Glauber dynamics of the Ising antiferromagnet in a field on the breathing pyrochlore lattice

Every site of the breathing pyrochlore lattice (each site has 3 up-tetrahedron bonds and 3 down-tetrahedron bonds) has a spin + or −. A configuration's weight has a factor 5/6 per up-tetrahedron bond with equal spins, 1/2 per down-tetrahedron bond with equal spins and 3 per +. At rate 1 each site is redrawn given the rest. Bound the generator's least nonzero decay rate Δ, for all large periodic systems whose sides are multiples of 6 cells.

All bounds and ranges are rounded outwards (lower limits down, upper ones up). The percentage width comes from the printed bounds.

Dobrushin's bound. A one-site difference between two coupled copies heals at rate 1. It spreads to a neighbour no faster than its influence, the total variation by which it changes that neighbour's law. So Δ ≥ 1 − Σ influence. Throughout, outside neighbours are treated as independent, even if shared or adjacent, which only adds cases. A site's law, as one neighbour (the partner) changes, with one row for each value of its odds:
other neighbours | odds +:− without the partner | P(+) if the partner is +, − | influence (decimals rounded up)
up-tetrahedron bond (largest only):
up-tetrahedron ++, down-tetrahedron +++ | 25:96 | 125/701, 5/21 | 880/14721
up-tetrahedron ++, down-tetrahedron ++− | 25:24 | 125/269, 5/9 | 220/2421
up-tetrahedron ++, down-tetrahedron +−− | 25:6 | 125/161, 5/6 | 55/966
up-tetrahedron +−, down-tetrahedron +++ | 3:8 | 5/21, 9/29 | 44/609
up-tetrahedron +−, down-tetrahedron ++− | 3:2 | 5/9, 9/14 | 11/126
up-tetrahedron +−, down-tetrahedron +−− | 6:1 | 5/6, 36/41 | 11/246
up-tetrahedron −−, down-tetrahedron +++ | 27:50 | 9/29, 81/206 | 495/5974
up-tetrahedron −−, down-tetrahedron ++− | 54:25 | 9/14, 324/449 | 495/6286
down-tetrahedron bond (largest only):
up-tetrahedron +++, down-tetrahedron ++ | 125:288 | 125/701, 125/269 | 0.2864
up-tetrahedron +++, down-tetrahedron +− | 125:72 | 125/269, 125/161 | 0.3118
up-tetrahedron ++−, down-tetrahedron ++ | 5:8 | 5/21, 5/9 | 20/63
up-tetrahedron ++−, down-tetrahedron +− | 5:2 | 5/9, 5/6 | 5/18
up-tetrahedron +−−, down-tetrahedron ++ | 9:10 | 9/29, 9/14 | 135/406
up-tetrahedron +−−, down-tetrahedron +− | 18:5 | 9/14, 36/41 | 135/574
up-tetrahedron −−−, down-tetrahedron ++ | 162:125 | 81/206, 324/449 | 0.3284
up-tetrahedron −−−, down-tetrahedron +− | 648:125 | 324/449, 1296/1421 | 0.1905
With the largest influences rounded up, 1 − (3·0.0909 + 3·135/406) is about −0.27, so it fails.

Pairs. Minus the generator is a sum H of projectors hₓ = 1 − (conditional average over site x), which commute unless adjacent, so H² ≥ H + Σ{h,h′} over bonds. Also {h,h′} ≥ −c(h + h′), with c the two sites' maximal correlation given the rest. The largest distinct values:
bond | their odds without each other | joint weights | c²
up-tetrahedron | 25:24, 25:24 | [[625,720], [720,576]] | 158400²/(1345·1296·1345·1296) = 0.00826
down-tetrahedron | 9:10, 9:10 | [[81,180], [180,100]] | 24300²/(261·280·261·280) = 18225/164836
So the largest c on each bond equals the largest influence, and this gains nothing on Dobrushin.

Clusters. A semidefinite program shares the products in H² among the bonds and the connected sets of k sites, so that each set's Σb{h,h′} + Σah is ≥ 0 for every boundary. Then Δ ≥ 1 − Σa, summed over the sets that contain a site.
k | shapes | boundary cases | Δ ≥ (each a constant) | Δ ≥ (each a depends on the neighbours) | unknowns in the latter | seconds
2 | 2 | 156 | fails (≈ −0.27) | fails (≈ −0.065) | 48 | 0.1
3 | 3 | 1692 | 0.376 | 0.436 | 185 | 4
Without the positive products of non-neighbours, k = 3 gives 0.436.

Upper bound. Δ ≤ ⟨H²⟩/⟨H⟩ for any test function. Take Σεₓuₓ, with u = 1, −1 on +, − and ε having phases in multiples of π/3 whose differences have mean cosine −1/3 on up-tetrahedron bonds and −1/3 on down-tetrahedron bonds (averaging over the pattern's symmetric images gives every such bond that mean). With dₓ = hₓuₓ, the ratio is 1 + 2Σ_bonds Re(ε*ε′)⟨dd′⟩/Σ_sites |ε|²⟨d²⟩. Each average lies between its extremes over all boundary conditions of a surrounding patch:
patch | ⟨d²⟩ | ⟨dd′⟩ up-tetrahedron | ⟨dd′⟩ down-tetrahedron | Δ ≤
10 sites (0.04 s) | 0.691 to 0.844 | 0.0439 to 0.0651 | 0.166 to 0.249 | 0.752
14 sites (0.06 s) | 0.713 to 0.836 | 0.0469 to 0.0639 | 0.171 to 0.248 | 0.740
20 sites (0.7 s) | 0.735 to 0.831 | 0.0496 to 0.063 | 0.181 to 0.246 | 0.723
Per cell, the last is 1 + (−4·0.0496 − 4·0.181)/(4·0.831). So 0.436 ≤ Δ ≤ 0.723, a width of 40% of the upper bound.